A strict-correlation bound on the ground state of two electrons hopping on 11 sites of a square lattice

A finite lattice model has two spin-½ electrons, at most two per site. The sites are A (2,0), B (0,1), C (1,1), D (2,1), E (0,2), F (1,2), G (2,2), H (0,3), J (1,3), K (2,3), L (1,4):

      A
  B C D
  E F G
  H J K
    L

The softened Coulomb pair energy 240/(r + 2) is rounded to w = 80, 70, 60, 57, 50, 48, 46, 43, 39 at squared distances r² = 1, 2, 4, 5, 8, 9, 10, 13, 17. A pair on one site has w = 120. With n_i counting the particles on site i, the Hamiltonian is Ĥ = T + W, where W is the total repulsion and T hops with amplitude −t = −5 along the bonds AD, BC, BE, CD, CF, DG, EF, EH, FG, FJ, GK, HJ, JK, JL. E₀ is its lowest eigenvalue.

Bounds are rounded outwards (lower ones down, upper ones up). Gaps come from the printed numbers.

The pair energies are
    A   B   C   D   E   F   G   H   J   K   L
A 120  57  70  80  50  57  60  43  46  48  39
B     120  80  60  80  70  57  60  57  50  46
C         120  80  70  80  70  57  60  57  48
D             120  57  70  80  50  57  60  46
E                 120  80  60  80  70  57  57
F                     120  80  70  80  70  60
G                         120  57  70  80  57
H                             120  80  60  70
J                                 120  80  80
K                                     120  70
L                                         120

Upper bounds. Without hopping, the best configuration (list of occupied sites) is AL, with repulsion 39, so E₀ ≤ 39. A trial vector from diagonalizing 121 states of least |S_z| gives E₀ ≤ 30.69, with ⟨n⟩ = A 0.64, B 0.02, C 0.06, D 0.25, E 0.05, F 0.04, G 0.03, H 0.19, J 0.30, K 0.05, L 0.37. Gaps are relative to the 8.31 that hopping gains.

Lower bounds. For any potential u, Ĥ = (T + Σ u_i n_i) + (W − Σ u_i n_i). The first part describes free fermions, and is at least the sum of its lowest filled levels, which are rounded down here. The second is classical, and is at least its minimum over the 66 configurations.
1. Take u = 0. The filled levels sum to −2·14.50 = −29.00. The classical minimum is 39, at AL. So E₀ ≥ 10.00 (gap 249%).
2. Take the mean field of the trial occupations, Σ_{j≠i} w_ij ⟨n_j⟩ + 60⟨n_i⟩, rounded and shifted: u = (0, 5, 19, 18, 11, 23, 20, 8, 15, 13, 1). The filled levels sum to −2·2.22 = −4.44. The classical minimum is 50 − 26 = 24, at DH (tied with DJ). So E₀ ≥ 19.56 (gap 134%).
3. Maximize over u, which is Kohn–Sham theory with the strictly correlated functional, and round: u = (0, 6.5, 11, 9, 12, 22, 13, 6, 11, 8.5, 2). The filled levels sum to −2·4.00 = −8.00. The classical minimum is 57 − 22 = 35, at AF (tied with AJ, BK, CL, DH, DL and EG). So E₀ ≥ 27.00 (gap 44%).

Before u is rounded, mixtures of the free ground states and of the classical minima share one density, A 0.37, B 0.12, C 0.14, D 0.25, E 0.12, F 0.09, G 0.12, H 0.19, J 0.27, K 0.12, L 0.20 (uncertified; rounding makes them total 1.99). The determinant of the filled levels is itself a trial state, with energy at most 46.5, which is worse than not hopping at all. The gap of 3.69 has two sources: the trial vector lies 2.01 above step 3's sum of levels and 1.68 above its classical minimum. Eight of the vector's likeliest configurations are
configuration | repulsion W | Σu | W − Σu above its minimum | probability
AL | 39 | 2 | 2 | 0.220
AJ | 46 | 11 | 0 | 0.211
AH | 43 | 6 | 2 | 0.121
DL | 46 | 11 | 0 | 0.103
DJ | 57 | 20 | 2 | 0.067
DH | 50 | 15 | 0 | 0.052
AK | 48 | 8.5 | 4.5 | 0.032
AE | 50 | 12 | 3 | 0.029

Changing the hopping, with u optimized anew and each gap relative to that hopping's gain:
t | E₀ ≥, with u = 0 | E₀ ≥, best u | E₀ ≤ | gap
2 | 27.4 | 37.690 | 37.784 | 7.7%
5 | 10.0 | 27.00 | 30.69 | 44%
15 | −48.0 | −26.14 | −16.83 | 17%
50 | −251.0 | −227.00 | −215.34 | 4.6%
200 | −1120.8 | −1096.15 | −1083.57 | 1.1%